Weighted Anderson clusters for a spin-(½, ½, 3/2) Heisenberg strip with three sites, one triangle and one square per cell

Each cell n ∈ ℤ has spins aₙ, bₙ and cₙ of lengths ½, ½ and 3/2 (ħ = 1), and

H = Σₙ [0.25 (aₙ·bₙ + aₙ·cₙ + cₙ·aₙ₊₁) + aₙ·aₙ₊₁ + bₙ·bₙ₊₁].

Bound the ground-state energy per cell, e, by sharing each coupling among its copies in a finite cluster, equally and then optimally.

Gaps come from the printed, rounded bounds.

If the translates of K add up to H, then e is at least K's lowest level. All bounds are verified and rounded outwards. On the consecutive sites a₁, b₁, c₁, a₂, b₂ (written a₁…b₂), equal shares give

K = (1/8) (a₁·b₁ + a₂·b₂) + (1/4) (a₁·c₁ + c₁·a₂) + a₁·a₂ + b₁·b₂.

The sectors of K begin at −1.131 for total spin ½ (4 multiplets), −1.507 for 3/2 (6), −0.510 for 5/2 (4) and 0.9375 for 7/2 (1). So e ≥ −1.507.

On b₁…b₃, equal shares give

K = (1/8) (a₂·b₂ + a₃·b₃ + c₁·a₂ + c₂·a₃) + (1/4) a₂·c₂ + a₂·a₃ + (1/2) (b₁·b₂ + b₂·b₃).

The lowest sectors of K begin at −1.278 for total spin ½ (20 multiplets), −1.300 for 3/2 (29), −1.327 for 5/2 (26) and −1.296 for 7/2 (16). So e ≥ −1.327.

The lowest multiplet has ⟨a₂·b₂⟩ = −0.10 and ⟨a₃·b₃⟩ = −0.18; ⟨c₁·a₂⟩ = −0.43 and ⟨c₂·a₃⟩ = 0.43; ⟨b₁·b₂⟩ = −0.515 and ⟨b₂·b₃⟩ = −0.480. To first order, moving part of a positive coupling to a copy with a higher mean raises the level. Optimizing and rounding gives

K = 0.25 a₂·b₂ + 0.25 a₂·c₂ + 0.25 c₂·a₃ + a₂·a₃ + 0.5 b₁·b₂ + 0.5 b₂·b₃.

The lowest sectors of K begin at −1.259 for total spin ½, −1.259 for 3/2, −1.259 for 5/2 and −1.259 for 7/2. So e ≥ −1.259. These shares leave c₁ out altogether.

Matrix-product states of bond dimension χ give e ≤ −0.791 (χ = 2), −0.941 (χ = 4), −0.956 (χ = 8), −0.962 (χ = 16) and −0.964 (χ = 32 to 48). For 9 of the 16 clusters tried, picked by their results, the table has the lower bound with equal shares, that level's total spin, and the bound with optimized shares. A gap is the distance to −0.964 as a fraction of |e| ≈ 0.964.

cluster | spins | states | equal shares | total spin | gap | optimized | gap | time
a₁…b₂ | 5 | 64 | −1.507 | 3/2 | 56% | −1.507 | 56% | 0.01 s
b₁…a₃ | 6 | 256 | −1.558 | 3 | 62% | −1.507 | 56% | 0.03 s
b₁…b₃ | 7 | 512 | −1.327 | 5/2 | 38% | −1.259 | 31% | 0.06 s
a₁…b₃ | 8 | 1024 | −1.134 | 3 | 18% | −1.089 | 13% | 0.1 s
b₁…c₃ | 8 | 2048 | −1.335 | 2 | 38% | −1.259 | 31% | 0.3 s
c₁…a₄ | 8 | 2048 | −1.403 | 3 | 46% | −1.324 | 37% | 0.5 s
a₁…c₃ | 9 | 4096 | −1.178 | 3/2 | 22% | −1.089 | 13% | 0.9 s
a₁…a₄ | 10 | 8192 | −1.098 | 2 | 14% | −1.065 | 10% | 1 s
a₁…b₄ | 11 | 16384 | −1.125 | 3/2 | 17% | −1.059 | 9.9% | 4 s

So −1.059 ≤ e ≤ −0.964. The lower bound comes from the row a₁…b₄, by a separate certificate that is not printed. Optimized, a₁…b₃ already beats the −1.098 of ten spins with equal shares. The cluster c₁…a₄, which cuts a₁·c₁, a₁·a₂, b₁·b₂ on the left and a₄·b₄, a₄·c₄, a₄·a₅, b₃·b₄ on the right, leaves an optimized gap of 0.360, which is 2.9 times the 0.125 of a₁…b₃, which cuts c₀·a₁, a₀·a₁, b₀·b₁ on the left and a₃·c₃, a₃·a₄, b₃·b₄ on the right. On a₁…b₃ optimizing gains 0.045. With the rest kept equal, reweighting aₙ·bₙ, aₙ·cₙ and cₙ·aₙ₊₁ alone recovers over 99.9% of the unrounded gain; aₙ·aₙ₊₁ and bₙ·bₙ₊₁ alone, under 0.1%.

On a₁…b₄, the rounded shares below, listed from left to right, prove e ≥ −1.060. This cluster's −1.059 in the table above uses the shares before rounding. At the optimum, some state of the lowest level gives all copies of a term one mean. The means are uncertified.

term | copies' means at equal shares | new shares | common mean at the optimum | trial state
aₙ·bₙ | −0.10, −0.08, −0.08, −0.10 | 0, 0.125, 0.125, 0 | −0.100 | −0.148
aₙ·cₙ | −0.33, −0.26, 0.07 | 0.05, 0.12, 0.08 | −0.210 | −0.260
cₙ·aₙ₊₁ | 0.07, −0.26, −0.33 | 0.08, 0.12, 0.05 | −0.210 | −0.260
aₙ·aₙ₊₁ | −0.58, −0.28, −0.58 | 0.25, 0.5, 0.25 | −0.435 | −0.363
bₙ·bₙ₊₁ | −0.67, −0.26, −0.67 | 0.25, 0.5, 0.25 | −0.493 | −0.435

Periodic rings have the uncertified energies per cell −0.7714 for 3 cells (above [−1.059, −0.964]) and −1.0547 for 4 (inside).

With coupling J on aₙ·aₙ₊₁ and bₙ·bₙ₊₁, the cluster b₁…b₃ has these rounded best shares. The upper bounds use χ ≤ 16.

J | equal-share bound | shares of aₙ·bₙ | cₙ·aₙ₊₁ | bₙ·bₙ₊₁ | e ≥ | e ≤
0.25 | −0.633 | 0.19, 0.06 | 0.16, 0.09 | 0.11, 0.14 | −0.612 | −0.569
0.5 | −0.785 | 0.16, 0.09 | 0.08, 0.17 | 0.24, 0.26 | −0.735 | −0.647
1.5 | −1.926 | 0.25, 0 | 0, 0.25 | 0.75, 0.75 | −1.881 | −1.377
2 | −2.537 | 0.25, 0 | 0, 0.25 | 1, 1 | −2.504 | −1.807